A lower bound worked in full for H₃NNH₂⁺ with N1–H1 and N1–H2 at 1.7 Å, (4e, 4o)

The model geometry is Cs, with these bond lengths in Å: N1–N2 1.42; N1–H1, N1–H2 1.02; N2–H3, N2–H4 1.03; N2–H5 1.03. Angles: H5–N2–N1 117°, H3–N2–N1 109°, H1–N1–N2 110°. Dihedrals: H5–N2–N1–H1 −62°, H3–N2–N1–H1 61°, H4–N2–N1–H1 175°. From there N1–H1 and N1–H2 are set to 1.7 Å, the pieces moving rigidly. H is the Coulomb Hamiltonian of 4 electrons in the 4 natural orbitals of a ¹A′ CASSCF/def2-SVP solution, with 7 inner orbitals (6 a′, 1 a″) kept full.

Orbitals (Cs labels; main atomic weights):
1 (a″): σ(N1–H1, N1–H2); N1 2p 56%, H1/H2 1s 43%
2 (a′): σ(N1–H1, N1–H2); N1 2p 60%, H1/H2 1s 35%
3 (a′): σ*(N1–H1, N1–H2); H1/H2 1s 62%, N1 2p 29%
4 (a″): σ*(N1–H1, N1–H2); H1/H2 1s 56%, N1 2p 42%

With E_pq = Σ_σ a†_pσ a_qσ, and leaving out the constant energy of the nuclei and inner orbitals, H = Σ h_pq E_pq + ½ Σ (pq|rs)(E_pq E_rs − δ_qr E_ps). The integrals below, rounded to whole millihartrees (mEh), define this finite model, whose lower bounds say nothing about the continuum. Those not related to them by permutation symmetry are zero.
h₁₁ = −1921, h₂₂ = −1982, h₃₃ = −1664, h₄₄ = −1640, h₁₄ = 291, h₂₃ = 309
(11|11) = 450, (22|22) = 488, (33|33) = 470, (44|44) = 482, (11|22) = 438, (11|33) = 428, (11|44) = 456, (22|33) = 462, (22|44) = 445, (33|44) = 447
(12|12) = 71, (13|13) = 71, (14|14) = 147, (23|23) = 143, (24|24) = 51, (34|34) = 107
(11|14) = −81, (11|23) = −65, (12|13) = 44, (12|24) = 31, (12|34) = 81, (13|24) = 59, (13|34) = 65, (14|22) = −85, (14|23) = 121, (14|33) = −45, (14|44) = −87, (22|23) = −115, (23|33) = −76, (23|44) = −68, (24|34) = 49

Enclose its lowest singlet energy E by a trial state and a certificate short enough to check.

Energy bounds are rounded outwards (lower ones down, upper ones up), and floors on eigenvalues and the certificate's constant are rounded down. Gaps come from the printed energies.

The determinant Φ with occupations |2200⟩ has E₀ = 2h₁₁ + 2h₂₂ + (11|11) + (22|22) + 4(11|22) − 2(12|12) = −5258. These orthogonal functions have its spin:
E₃₂E₄₁Φ, with squared norm 4 and coupling to Φ −2(13|24) + 4(14|23) = 366
E₃₂²Φ/2, with coupling to Φ (23|23) = 143, lies −2h₂₂ + 2h₃₃ − (22|22) + (33|33) − 4(11|22) + 4(11|33) + 2(12|12) − 2(13|13) = 578 above it
E₄₁²Φ/2, with coupling to Φ (14|14) = 147
E₃₁²Φ/2, with coupling to Φ (13|13) = 71
E₃₁²E₄₂²Φ/4, with coupling to Φ 0
On Φ and these, H − E₀ has the lower triangle [0; 366, 3468; 143, 322, 578; 147, 322, 0, 662; 71, −280, 71, 107, 486; 0, 366, 147, 143, 51, 1176]. The coefficients 1, −0.08, −0.18, −0.16, −0.12, 0.07 give E ≤ −5258 − 96.0364/1.1029 ≤ −5345.07. Full CI, which is numerically exact, gives E ≤ −5381.223, so the correlation energy E₀ − E is 123.223 mEh.

On 4 electrons, H is a sum over pairs of K = (h + h′)/3 + v, where h and h′ act on the pair's two electrons and v is their repulsion. A singlet has on average 3 singlet and 3 triplet pairs. Each costs at least K's lowest eigenvalue for its spin (the D condition). The normalized pair 11 has 2×(−1921)/3 + 450 = −830.7, and 12 has (−1921 − 1982)/3 + 438 ± 71. Here are K's blocks, as rounded lower triangles, each with a floor on its eigenvalues that was proved by exact elimination.
Singlet 11, 14, 22, 23, 33, 44: [−830.7; 22.6, −584.0; 71.0, 43.8, −833.3; 62.2, 140.0, −17.0, −610.3; 71.0, 91.9, 143.0, 38.2, −639.3; 147.0, 14.1, 51.0, 69.3, 107.0, −611.3] ≥ −943.9
Singlet 12, 13, 24, 34: [−792.0; 82.0, −696.0; 43.0, 202.0, −711.3; 180.0, 117.0, 84.0, −547.3] ≥ −915.0
Triplet 12, 13, 24, 34: [−934.0; −6.0, −838.0; 19.0, −40.0, −813.3; −62.0, 13.0, −14.0, −761.3] ≥ −955.4
Triplet 14, 23: [−878.0; 22.0, −896.3] ≥ −911.0
So E ≥ −3×943.9 − 3×955.4 = −5697.9, a gap of 257% of the correlation energy.

Holes give the Q condition. The full shell has the Fock elements F₁₁ = −1921 + 450 + 2×438 − 71 + 2×428 − 71 + 2×456 − 147 = 884, F₂₂ = −1982 + 488 + 2×438 − 71 + 2×462 − 143 + 2×445 − 51 = 931, F₃₃ = −1664 + 470 + 2×428 − 71 + 2×462 − 143 + 2×447 − 107 = 1159, F₄₄ = −1640 + 482 + 2×456 − 147 + 2×445 − 51 + 2×447 − 107 = 1233, F₁₄ = −233 and F₂₃ = −241, and the energy tr(h + F) = −3000. Its 4 holes have −F for h and the same repulsion, and form 3 singlet and 3 triplet pairs.
Singlet 11, 14, 22, 23, 33, 44: [−139.3; −4.7, −102.7; 71.0, 43.8, −132.7; 62.2, 140.0, −49.0, −91.7; 71.0, 91.9, 143.0, 6.1, −302.7; 147.0, −13.2, 51.0, 69.3, 107.0, −340.0] ≥ −474.5
Singlet 12, 13, 24, 34: [−96.0; 59.3, −182.0; 23.7, 202.0, −225.3; 180.0, 97.7, 61.3, −243.3] ≥ −409.8
Triplet 12, 13, 24, 34: [−238.0; −28.7, −324.0; 38.3, −40.0, −327.3; −62.0, 32.3, −36.7, −457.3] ≥ −480.5
Triplet 14, 23: [−396.7; 22.0, −377.7] ≥ −411.2
So E ≥ −3000 − 3×474.5 − 3×480.5 = −5865.0, a gap of 393%.

Subtracting squares first does better. Let γ_pq = ⟨E_pq⟩ and Γ_pq,rs = Σ_στ ⟨a†_pσ a†_qτ a_sτ a_rσ⟩ = Γ_qp,sr = Γ_rs,pq in a real state, so that ⟨H⟩ = Σ h_pq γ_pq + ½ Σ (pr|qs) Γ_pq,rs. ‖B‖² is ⟨B†B⟩ summed over any spin components, P†_pq = a†_p↑a†_q↓ + a†_q↑a†_p↓ (one term if p = q), and σ_pq = a†_p σ a_q with Pauli's matrices.
s₁ = ‖P†₂₂ + 0.97P†₁₁ + 0.34P†₃₃ + 0.25P†₄₄‖² = 2.119 − 0.9409γ₁₁ − γ₂₂ − 0.1156γ₃₃ − 0.0625γ₄₄ + 0.47045Γ₁₁,₁₁ + 0.5Γ₂₂,₂₂ + 0.0578Γ₃₃,₃₃ + 0.03125Γ₄₄,₄₄ + 0.97Γ₁₁,₂₂ + 0.3298Γ₁₁,₃₃ + 0.2425Γ₁₁,₄₄ + 0.34Γ₂₂,₃₃ + 0.25Γ₂₂,₄₄ + 0.085Γ₃₃,₄₄
s₂ = ‖E₁₄ + 0.86E₂₃ + 0.39E₃₂ + 0.38E₄₁‖² = 0.1444γ₁₁ + 0.1521γ₂₂ + 0.7396γ₃₃ + γ₄₄ + 1.1444Γ₁₄,₄₁ + 0.8917Γ₂₃,₃₂ + 0.76Γ₁₁,₄₄ + 1.4336Γ₁₂,₄₃ + 2.0164Γ₁₃,₄₂ + 0.6708Γ₂₂,₃₃
s₃ = ‖P†₁₂ + 0.7P†₁₃ + 0.47P†₂₄ + 0.37P†₃₄‖² = 3.6956 − 1.49γ₁₁ − 1.2209γ₂₂ − 0.6269γ₃₃ − 0.3578γ₄₄ − 1.458γ₁₄ − 1.7478γ₂₃ + Γ₁₂,₁₂ + Γ₁₂,₂₁ + 0.49Γ₁₃,₁₃ + 0.49Γ₁₃,₃₁ + 0.2209Γ₂₄,₂₄ + 0.2209Γ₂₄,₄₂ + 0.1369Γ₃₄,₃₄ + 0.1369Γ₃₄,₄₃ + 1.4Γ₁₂,₁₃ + 0.94Γ₁₂,₂₄ + 1.4Γ₁₂,₃₁ + 0.74Γ₁₂,₃₄ + 0.94Γ₁₂,₄₂ + 0.74Γ₁₂,₄₃ + 0.658Γ₁₃,₂₄ + 0.518Γ₁₃,₃₄ + 0.658Γ₁₃,₄₂ + 0.518Γ₁₃,₄₃ + 0.3478Γ₂₄,₃₄ + 0.3478Γ₂₄,₄₃
s₄ = ‖P†₂₃ + 0.64P†₁₄ + 0.5P†₁₁ − 0.2P†₂₂‖² = 3.1092 − 0.6596γ₁₁ − 1.04γ₂₂ − γ₃₃ − 0.4096γ₄₄ − 0.64γ₁₄ + 0.4γ₂₃ + 0.125Γ₁₁,₁₁ + 0.4096Γ₁₄,₁₄ + 0.4096Γ₁₄,₄₁ + 0.02Γ₂₂,₂₂ + Γ₂₃,₂₃ + Γ₂₃,₃₂ + 0.64Γ₁₁,₁₄ − 0.1Γ₁₁,₂₂ + Γ₁₁,₂₃ − 0.256Γ₁₄,₂₂ + 1.28Γ₁₄,₂₃ + 1.28Γ₁₄,₃₂ − 0.4Γ₂₂,₂₃
s₅ = ‖E₁₂ + 0.91E₄₃ + 0.66E₂₄‖² = γ₂₂ + 0.8281γ₃₃ + 0.4356γ₄₄ + Γ₁₂,₂₁ + 0.4356Γ₂₄,₄₂ + 0.8281Γ₃₄,₄₃ + 1.82Γ₁₃,₂₄ + 1.32Γ₁₄,₂₂ + 1.2012Γ₂₃,₄₄
s₆ = ‖E₂₄ + 0.96E₁₃ + 0.21E₃₁ + 0.13E₄₂‖² = 0.0441γ₁₁ + 0.0169γ₂₂ + 0.9216γ₃₃ + γ₄₄ + 0.9657Γ₁₃,₃₁ + 1.0169Γ₂₄,₄₂ + 0.4032Γ₁₁,₃₃ + 0.6696Γ₁₂,₃₄ + 1.9746Γ₁₄,₃₂ + 0.26Γ₂₂,₄₄
s₇ = ‖σ₁₄ + 0.83σ₂₃ − 0.34σ₃₂ − 0.34σ₄₁‖² = 0.3468γ₁₁ + 0.3468γ₂₂ + 2.0667γ₃₃ + 3γ₄₄ − 2.2312Γ₁₄,₁₄ − 1.1156Γ₁₄,₄₁ − 1.609Γ₂₃,₂₃ − 0.8045Γ₂₃,₃₂ + 2.04Γ₁₁,₄₄ + 2.4888Γ₁₂,₃₄ + 1.2444Γ₁₂,₄₃ − 3.7824Γ₁₃,₂₄ − 1.8912Γ₁₃,₄₂ + 1.6932Γ₂₂,₃₃
s₈ = ‖E₁₃ − 0.97E₂₄ + 0.11E₄₂ − 0.03E₃₁‖² = 0.0009γ₁₁ + 0.0121γ₂₂ + γ₃₃ + 0.9409γ₄₄ + 1.0009Γ₁₃,₃₁ + 0.953Γ₂₄,₄₂ − 0.06Γ₁₁,₃₃ + 0.2782Γ₁₂,₃₄ − 1.9466Γ₁₄,₃₂ − 0.2134Γ₂₂,₄₄

In ⟨H⟩ − 70.7s₁ − 107.7s₂ − 41s₃ − 68.8s₄ − 33.1s₅ − 33s₆ − 5s₇ − 9s₈, these coefficients change:
constant: −2.119×70.7 − 3.6956×41 − 3.1092×68.8 ≥ −515.25
γ₁₁: −1921 + 0.9409×70.7 − 0.1444×107.7 + 1.49×41 + 0.6596×68.8 − 0.0441×33 − 0.3468×5 − 0.0009×9 ≈ −1766.76
γ₂₂: −1982 + 70.7 − 0.1521×107.7 + 1.2209×41 + 1.04×68.8 − 33.1 − 0.0169×33 − 0.3468×5 − 0.0121×9 ≈ −1841.57
γ₃₃: −1664 + 0.1156×70.7 − 0.7396×107.7 + 0.6269×41 + 68.8 − 0.8281×33.1 − 0.9216×33 − 2.0667×5 − 9 ≈ −1718.14
γ₄₄: −1640 + 0.0625×70.7 − 107.7 + 0.3578×41 + 0.4096×68.8 − 0.4356×33.1 − 33 − 3×5 − 0.9409×9 ≈ −1771.32
γ₁₄: 582 + 1.458×41 + 0.64×68.8 = 685.81
γ₂₃: 618 + 1.7478×41 − 0.4×68.8 ≈ 662.14
Γ₁₁,₁₁: 225 − 0.47045×70.7 − 0.125×68.8 ≈ 183.14
Γ₁₂,₁₂: 438 − 41 = 397
Γ₁₂,₂₁: 71 − 41 − 33.1 = −3.1
Γ₁₃,₁₃: 428 − 0.49×41 = 407.91
Γ₁₃,₃₁: 71 − 0.49×41 − 0.9657×33 − 1.0009×9 ≈ 10.03
Γ₁₄,₁₄: 456 − 0.4096×68.8 + 2.2312×5 ≈ 438.98
Γ₁₄,₄₁: 147 − 1.1444×107.7 − 0.4096×68.8 + 1.1156×5 ≈ 1.15
Γ₂₂,₂₂: 244 − 0.5×70.7 − 0.02×68.8 ≈ 207.27
Γ₂₃,₂₃: 462 − 68.8 + 1.609×5 ≈ 401.25
Γ₂₃,₃₂: 143 − 0.8917×107.7 − 68.8 + 0.8045×5 ≈ −17.81
Γ₂₄,₂₄: 445 − 0.2209×41 ≈ 435.94
Γ₂₄,₄₂: 51 − 0.2209×41 − 0.4356×33.1 − 1.0169×33 − 0.953×9 ≈ −14.61
Γ₃₃,₃₃: 235 − 0.0578×70.7 ≈ 230.91
Γ₃₄,₃₄: 447 − 0.1369×41 ≈ 441.39
Γ₃₄,₄₃: 107 − 0.1369×41 − 0.8281×33.1 ≈ 73.98
Γ₄₄,₄₄: 241 − 0.03125×70.7 ≈ 238.79
Γ₁₁,₁₄: −162 − 0.64×68.8 ≈ −206.03
Γ₁₁,₂₂: 71 − 0.97×70.7 + 0.1×68.8 ≈ 9.3
Γ₁₁,₂₃: 88 − 68.8 = 19.2
Γ₁₁,₃₃: 71 − 0.3298×70.7 − 0.4032×33 + 0.06×9 ≈ 34.92
Γ₁₁,₄₄: 147 − 0.2425×70.7 − 0.76×107.7 − 2.04×5 ≈ 37.8
Γ₁₂,₁₃: −130 − 1.4×41 = −187.4
Γ₁₂,₂₄: 62 − 0.94×41 = 23.46
Γ₁₂,₃₁: 88 − 1.4×41 = 30.6
Γ₁₂,₃₄: 118 − 0.74×41 − 0.6696×33 − 2.4888×5 − 0.2782×9 ≈ 50.62
Γ₁₂,₄₂: −170 − 0.94×41 = −208.54
Γ₁₂,₄₃: 242 − 1.4336×107.7 − 0.74×41 − 1.2444×5 ≈ 51.04
Γ₁₃,₂₄: 162 − 0.658×41 − 1.82×33.1 + 3.7824×5 ≈ 93.69
Γ₁₃,₃₄: 130 − 0.518×41 ≈ 108.76
Γ₁₃,₄₂: 242 − 2.0164×107.7 − 0.658×41 + 1.8912×5 ≈ 7.31
Γ₁₃,₄₃: −90 − 0.518×41 ≈ −111.24
Γ₁₄,₂₂: 62 + 0.256×68.8 − 1.32×33.1 ≈ 35.92
Γ₁₄,₂₃: 162 − 1.28×68.8 ≈ 73.94
Γ₁₄,₃₂: 118 − 1.28×68.8 − 1.9746×33 + 1.9466×9 ≈ −17.71
Γ₂₂,₂₃: −230 + 0.4×68.8 = −202.48
Γ₂₂,₃₃: 143 − 0.34×70.7 − 0.6708×107.7 − 1.6932×5 ≈ 38.25
Γ₂₂,₄₄: 51 − 0.25×70.7 − 0.26×33 + 0.2134×9 ≈ 26.67
Γ₂₃,₄₄: 98 − 1.2012×33.1 ≈ 58.24
Γ₂₄,₃₄: −136 − 0.3478×41 ≈ −150.26
Γ₂₄,₄₃: 98 − 0.3478×41 ≈ 83.74
Γ₃₃,₄₄: 107 − 0.085×70.7 ≈ 100.99
Sharing each, unrounded, among its equal moments gives new integrals, and a new K.
Singlet 11, 14, 22, 23, 33, 44: [−811.56; 15.96, −739.24; 9.30, 25.40, −813.17; 13.58, 28.11, 12.89, −803.14; 34.92, 91.92, 38.25, 48.59, −683.60; 37.80, 38.61, 26.67, 41.18, 100.99, −703.30] ≥ −823.67
Singlet 12, 13, 24, 34: [−808.88; 31.96, −743.69; 21.76, 50.50, −782.96; 50.83, 113.06, 77.10, −647.79] ≥ −823.67
Triplet 12, 13, 24, 34: [−802.68; 1.36, −763.75; 1.70, 43.19, −753.74; −0.21, −4.30, −6.64, −795.74] ≥ −802.78
Triplet 14, 23: [−741.53; 45.82, −767.51] ≥ −802.15
So E ≥ −515.25 − 3×823.67 − 3×802.78 = −5394.60, a gap of 11%, and with the short trial state −5394.60 ≤ E ≤ −5345.07.

What each square buys, with the weights optimized afresh each time:
square | E ≥ with those up to it | E ≥ with all but it
s₁ | −5627 | −5511.5
s₂ | −5552.7 | −5562.9
s₃ | −5446.5 | −5475.1
s₄ | −5428.1 | −5432.1
s₅ | −5414.6 | −5423.2
s₆ | −5404.8 | −5407.9
s₇ | −5397.4 | −5404.8
s₈ | −5393.9 | −5397.4

A semidefinite program over all squares of aa, a†a† and a†a (DQG) certifies −5385.36 (a gap of 3.4%, in 0.04 s). Adding T1 and T2′, the sums of two squares of cubic operators whose three-electron terms cancel, gives −5381.468 (a gap of 0.20%, in 0.1 s).